A ground-state bootstrap for the J₁–J₂ Heisenberg chain

Each site n ∈ ℤ has a spin ½, with Pauli matrices Xₙ, Yₙ, Zₙ, and

H = Σₙ [XₙXₙ₊₁ + YₙYₙ₊₁ + ZₙZₙ₊₁ + XₙXₙ₊₂ + YₙYₙ₊₂ + ZₙZₙ₊₂].

Without a trial state, bound ⟨YₙYₙ₊₁⟩ and the energy per site, e, in every translation-invariant ground state.

Bounds are rounded outwards (lower ones down, upper ones up). Widths and percentages come from the printed bounds.

A ground state is stationary and no local operator A can lower its energy, so ⟨[H, A]⟩ = 0 and ⟨A†[H, A]⟩ ≥ 0. Here

[H, Xₙ] = 2i(−Yₙ₋₁Zₙ + Zₙ₋₁Yₙ + YₙZₙ₊₁ − ZₙYₙ₊₁ − Yₙ₋₂Zₙ + Zₙ₋₂Yₙ + YₙZₙ₊₂ − ZₙYₙ₊₂),
[H, Yₙ] = 2i(Xₙ₋₁Zₙ − Zₙ₋₁Xₙ − XₙZₙ₊₁ + ZₙXₙ₊₁ + Xₙ₋₂Zₙ − Zₙ₋₂Xₙ − XₙZₙ₊₂ + ZₙXₙ₊₂),
[H, Zₙ] = 2i(−Xₙ₋₁Yₙ + Yₙ₋₁Xₙ + XₙYₙ₊₁ − YₙXₙ₊₁ − Xₙ₋₂Yₙ + Yₙ₋₂Xₙ + XₙYₙ₊₂ − YₙXₙ₊₂).

A semidefinite program over locally translation-invariant density matrices on four spins gives only ⟨YₙYₙ₊₁⟩ ≥ −1. Each line adds one equation, or the real part of one inequality, rescaled and with its strings translated to the origin. It was picked for its gain and brevity, from up to 12 violated ones tried at that step. Its value at the previous optimum and the program's new bound follow. Any last steps that gained almost nothing are left out.
- A = X₁X₂ + Z₁Z₂: ⟨X₁X₂ + Z₁Z₂ + 2X₁X₃ + 2Y₁Y₃ + 2Z₁Z₃ − 2Y₁Y₄⟩ ≤ 0 (was 4.00), and now ⟨YₙYₙ₊₁⟩ ≥ −0.686.
- A = 2X₁X₂ + Y₁Y₂ + 2Z₁Z₂: ⟨X₁X₂ + Z₁Z₂ + 6X₁X₃ + 8Y₁Y₃ + 6Z₁Z₃ − 4X₁X₄ − 8Y₁Y₄ − 4Z₁Z₄⟩ ≤ 0 (was 1.56), and now ⟨YₙYₙ₊₁⟩ ≥ −0.680.
- A = Y₂ − iX₁Z₂ + iZ₁X₂: ⟨5X₁X₂ − 2Y₁Y₂ + 5Z₁Z₂ + 4X₁X₃ + 2Y₁Y₃ + 4Z₁Z₃ + X₁X₄ − 2Y₁Y₄ + Z₁Z₄⟩ ≤ −2 (was −0.94), and now ⟨YₙYₙ₊₁⟩ ≥ −0.656.

Starting afresh from ⟨YₙYₙ₊₁⟩ ≤ 1:
- A = X₁ + iZ₁Y₂: ⟨3Y₁Y₂ + 2Z₁Z₂ + 2X₁X₃ + 3Y₁Y₃ + 2Z₁Z₃ + Y₁Y₄⟩ ≤ −1 (was 7.00), and now ⟨YₙYₙ₊₁⟩ ≤ 0.460.
- A = Z₁ − 2Z₂ + iY₁X₂: ⟨9X₁X₂ + 10Y₁Y₂ − 2Z₁Z₂ + 7X₁X₃ + 8Y₁Y₃ + 2Z₁Z₃ + X₁X₄ + 2Y₁Y₄⟩ ≤ −3 (was 3.69), and now ⟨YₙYₙ₊₁⟩ ≤ 0.413.
- A = X₁ − 2X₂ − iY₁Z₂: ⟨2X₁X₂ − 10Y₁Y₂ − 9Z₁Z₂ − 2X₁X₃ − 8Y₁Y₃ − 7Z₁Z₃ − 2Y₁Y₄ − Z₁Z₄⟩ ≥ 3 (was 0.46), and now ⟨YₙYₙ₊₁⟩ ≤ 0.380.

Starting afresh from e ≤ 2.001:
- A = Z₁ − Z₂ + 2iY₁X₂: ⟨9X₁X₂ + 9Y₁Y₂ + 8X₁X₃ + 8Y₁Y₃ + 8Z₁Z₃ + 2X₁X₄ + 2Y₁Y₄⟩ ≤ −4 (was 16.73), and now e ≤ 0.266.
- A = X₁ − 2iY₁Z₂ + 2iZ₁Y₂: ⟨4X₁X₂ − 15Y₁Y₂ − 15Z₁Z₂ − 8X₁X₃ − 11Y₁Y₃ − 11Z₁Z₃ + 8X₁X₄ − 2Y₁Y₄ − 2Z₁Z₄⟩ ≥ 4 (was −7.94), and now e ≤ 0.161.
- A = 2Y₁ + iX₁Z₂ − 2iZ₁X₂: ⟨15X₁X₂ − 5Y₁Y₂ + 13Z₁Z₂ + 13X₁X₃ + 6Y₁Y₃ + 11Z₁Z₃ + 4X₁X₄ − 4Y₁Y₄ + 2Z₁Z₄⟩ ≤ −6 (was 12.98), and now e ≤ −0.282.

The state may be averaged over complex conjugation and over the Pauli strings that commute with H, which settles many equations. With the remaining ones that fit the window (for single strings A within it), and the inequalities of all A on k adjacent spins, the bounds are as follows. Widths are those of e, relative to the estimate |e| ≈ 1.94482 from the trial state below.

spins | k | equations | ⟨YₙYₙ₊₁⟩ | e | width / |e| | time
3 | 1 | 0 | −1 to 0.501 | −3.001 to 0.001 | 154% | 0.06 s
4 | 2 | 0 | −0.630 to 0.329 | −3.001 to −0.631 | 122% | 0.09 s
5 | 3 | 6 | −0.536 to 0.177 | −2.153 to −0.857 | 67% | 0.3 s
6 | 4 | 18 | −0.436 to 0.052 | −2.1283 to −1.316 | 42% | 7 s

A matrix-product state of bond dimension 32 has ⟨YₙYₙ₊₁⟩ = −0.1717 and proves e ≤ −1.94482. On six spins:

conditions | ⟨YₙYₙ₊₁⟩
equations only | −0.758 to 1
equations, k = 1 | −0.718 to 0.429
equations, k = 2 | −0.548 to 0.264
equations, k = 3 | −0.504 to 0.116
equations, k = 4 | −0.436 to 0.052
e ≤ −1.94482 only | −0.360 to 0.056
equations, k = 4, e ≤ −1.94482 | −0.350 to 0.007

On six spins positivity alone gives e ≥ −2.1313, and commutators raise that to −2.1283, closing about 2% of its gap to −1.94482. Without a trial state, the best bounds are −0.436 ≤ ⟨YₙYₙ₊₁⟩ ≤ 0.052 and −2.1283 ≤ e ≤ −1.316. They come from the first table's row for six spins. The programs' certificates are not printed.